The saturation field of the Kondo lattice model on the chain

Spin-½ electrons move on an infinite one-dimensional lattice. Each site i also has a localized spin ½, labelled i′. The bonds are j–(j+1). Each site has two bonds.

  H = −Σ_bonds t T_ij + Σ_sites J_K S_i·S_i′,

with T_ij = Σ_σ (c†_iσ c_jσ + h.c.) and S_i the spin at i. Here t = 1 and J_K = 2. There is n = 1 electron per site. A field adds −ω times the total Sᶻ. What is the least ω = ω_c at which the state with all spins up is a ground state?

Bounds are rounded outwards (lower ones down, upper ones up), and Lanczos's values of Δ up. Percentages come from the printed bounds.

A lower bound on ω_c. The polarized state cannot hop, and is an eigenstate of H with energy 0.5 per site. If one flipped spin changes H by Δ, a dilute gas of them wins for ω < −Δ. Apply 3 S⁻_i − S⁻_i′, summed over the cells R with phase exp(ikR) at k = π. Lanczos's recursion from this state has the diagonal elements −1.6, −113/245, ≈−1.4323, ≈−0.67380, ≈−1.2469 and squared couplings 7.84, 10820/2401, ≈3.3738, ≈4.6598. Numbers marked ≈ are rounded from exact fractions, which the later steps use. Two vectors give Δ = −101/98 − √(77841/240100 + 7.84) ≤ −3.8879, and further ones −4.5560, −4.7537 and −4.8592.
A larger basis has every configuration, up to translation, that H reaches in a few steps from a flip within one site. With 26 of them, the lowest Δ is about −2.000 at k = 0, −2.292 at π/6, −3.058 at π/3, −3.846 at π/2, −4.467 at 2π/3, −4.859 at 5π/6 and −4.994 at π. At k = π the proved bounds are:
steps | configurations | ω_c is at least
1 | 4 | 4.0000
2 | 6 | 4.5615
3 | 8 | 4.7654
4 | 10 | 4.8595
6 | 14 | 4.9394
9 | 20 | 4.9793
12 | 26 | 4.9936
The flip can also fall apart. A hole at k = π changes H by at most −2.5000, and a distant down electron at k = 0 by at most −2.5000, so ω_c ≥ 5, which is better.

An upper bound. Spread the terms of one cell of H − ωSᶻ over equivalent places in a cluster operator h. The whole is then a positive sum of symmetric copies of h, so if all spins up is lowest in each, it is an exact ground state. The table has the least ω for which this was proved, with each type of term's total shared equally and with the shares optimized.
row | sites | bonds | equal weights | optimized | excess over 5 | seconds
(a) | 0 1 | 1 | 5.124 | 5.124 | 2.5% | <0.1
(b) | 0 1 2 | 2 | 5.332 | 5.084 | 1.7% | 0.2
(c) | 0 1 2 3 | 3 | 5.386 | 5.064 | 1.3% | 0.8

Row (a), with sites numbered from 1 as listed, has bonds 12. At ω = 5.13, take
  h = −T_12 + 2(S_1·S_1′ + S_2·S_2′)/2 − 5.13(Sᶻ_1 + Sᶻ_2)/2 − 5.13(Sᶻ_1′ + Sᶻ_2′)/2.
All spins up has −4.63. With Sᶻ lower by ½, 1, 3/2, … the lowest levels exceed that by about 0.03, 0.003, 1.77, 2.32, 4.34, 5.13, 7.73, 10.26. So ω_c ≤ 5.13. The table's 5.124 has a separate certificate, not shown, with less rounded coefficients.

Row (b) has bonds 12 23. At ω = 5.09, take
  h = −(T_12 + T_23)/2 + 0.72(S_1·S_1′ + S_3·S_3′)/2 + 1.28 S_2·S_2′ − 2.369(Sᶻ_1 + Sᶻ_3)/2 − 2.721 Sᶻ_2 − 1.838(Sᶻ_1′ + Sᶻ_3′)/2 − 3.252 Sᶻ_2′.
All spins up has −4.59. The levels exceed that by about 0.01, 0.002, 0.47, 0.73, 1.37, 1.66, 2.39, 3.08, 4.57, 5.64, 8.13, 10.18. So ω_c ≤ 5.09. The table's 5.084 has a separate certificate.

Row (c) is best, and equal weights reach only 5.124. Result: 5 ≤ ω_c ≤ 5.064. So no larger complex can lie more than 0.064 per flip below the best of the trial states. The upper bound comes from row (c), by a separate certificate that is not shown.